Random springs in a harmonic zincblende lattice: the zero-point energy

Atoms of mass 1 (A) and 1/4 (B) on the infinite zincblende lattice (the diamond net, with A and B sites alternating) have one displacement x each. An A site (1/2 of all) has 4 neighbours, and a B site has 4 neighbours. A bond costs ½K(x_i − x_j)², with K = 1, and each site has a tether 2x². Independently, with probability 1/2, each bond has its stiffness multiplied by 4.
Bound the quantum ground-state energy per atom, e, with ħ = 1.

Bounds and ranges, including those in percent, are rounded outwards (lower ends down, upper ends up). Gaps and other percentages come from the printed bounds.

Let ξ = 1 or 4 be the factor on a bond's stiffness, so that ξ_k = ⟨ξᵏ⟩ = 5/2, 17/2, 65/2, 257/2. With D the force-constant matrix in mass-weighted coordinates, e = ½ tr √D per atom. This is 2.10605 to 2.10606 if every ξ = 1, and 3.28799 to 3.28800 if every ξ = 4. It is jointly concave in the ξ's and, as a trace norm, jointly convex in their square roots. By Jensen's inequality, the uniform crystal with ξ = 5/2 gives e ≤ 2.7633, and that with ξ = 9/4 = ⟨√ξ⟩² gives e ≥ 2.6654. Raising one ξ lowers D^(−1/2), and with it the slope of e in any other, so e is also concave in the probability. Two pure domains thus give e ≥ 1/2 × 2.10605 + 1/2 × 3.28799 ≥ 2.6970.

At most μ₀ = 1 mode per atom can have ω > 0. The moments μ_k = tr Dᵏ per atom are sums over closed walks on the springs. Staying on one has the weight K(1/m_i + 1/m_j), and stepping to another at the same atom ±K/m (a tether is a spring with one end fixed). Using one bond j times brings a factor ξ_j:
μ₁ = 10 + 10ξ₁ = 35
μ₂ = 136 + 272ξ₁ + 50ξ₂ + 102ξ₁² = 3757/2
μ₃ = 2080 + 6240ξ₁ + 2040ξ₂ + 4680ξ₁² + 250ξ₃ + 1530ξ₁ξ₂ + 780ξ₁³ = 117095
μ₄ = 32896 + 131584ξ₁ + 60096ξ₂ + 148032ξ₁² + 13600ξ₃ + 90144ξ₁ξ₂ + 49344ξ₁³ + 1250ξ₄ + 10200ξ₁ξ₃ + 6642ξ₂² + 22920ξ₁²ξ₂ + 3084ξ₁⁴ = 30935141/4

Now 2e sums ω over the modes, and μ_k sums ω²ᵏ. By Hölder's inequality, e ≤ ½√(μ₀μ₁) ≤ 2.9581 and e ≥ ½√(μ₁³/μ₂) ≥ 2.3887. Polynomials that are nonnegative for ω ≥ 0 and have no odd power beyond ω, summed over the modes, do better:
(ω − 4)²(ω − 8)²(ω² + 24ω + 176) = ω⁶ − 192ω⁴ + 19200ω² − 110592ω + 180224 ≥ 0, so 221184e ≤ 180224μ₀ + 19200μ₁ − 192μ₂ + μ₃, or e ≤ 2.7518.
ω(ω − 5)²(ω − 8)²(209ω³ + 5434ω² + 50441ω + 175760) = 209ω⁸ − 38802ω⁶ + 2673089ω⁴ − 102084800ω² + 281216000ω ≥ 0, so 562432000e ≥ 102084800μ₁ − 2673089μ₂ + 38802μ₃ − 209μ₄, or e ≥ 2.6291.

Such polynomials with n double roots need the moments up to μ_2n, and the best roots are Gauss nodes. The moments are exact, from an expansion in the fluctuations of ξ with the listed number of terms.
n | μ_2n/μ_(2n−1) | terms | e ≥ | e ≤ | gap/upper bound | seconds from n − 1 to n
2 | 66.0 | 230 | 2.636 | 2.751 | 4.2% | 0.004
3 | 70.2 | 1846 | 2.7190 | 2.7372 | 0.66% | 0.01
4 | 73.3 | 14180 | 2.7303 | 2.7358 | 0.20% | 0.07
5 | 75.7 | 107372 | 2.73342 | 2.73529 | 0.068% | 0.6
6 | 77.7 | 804608 | 2.73478 | 2.73518 | 0.015% | 5
In all, 2.73478 ≤ e ≤ 2.73518.

The random mixture lies 1.39% to 1.42% above two pure domains. At other probabilities, with n = 5:
probability | μ₁ | μ₂ | e ≥ | e ≤ | excess over domains
0.1 | 23 | 786.98 | 2.23756 | 2.23854 | 0.59% to 0.65%
0.25 | 27.5 | 1161.875 | 2.42918 | 2.43094 | 1.15% to 1.23%
0.75 | 42.5 | 2709.875 | 3.01946 | 3.02044 | 0.90% to 0.94%
0.9 | 47 | 3263.78 | 3.18243 | 3.18300 | 0.39% to 0.42%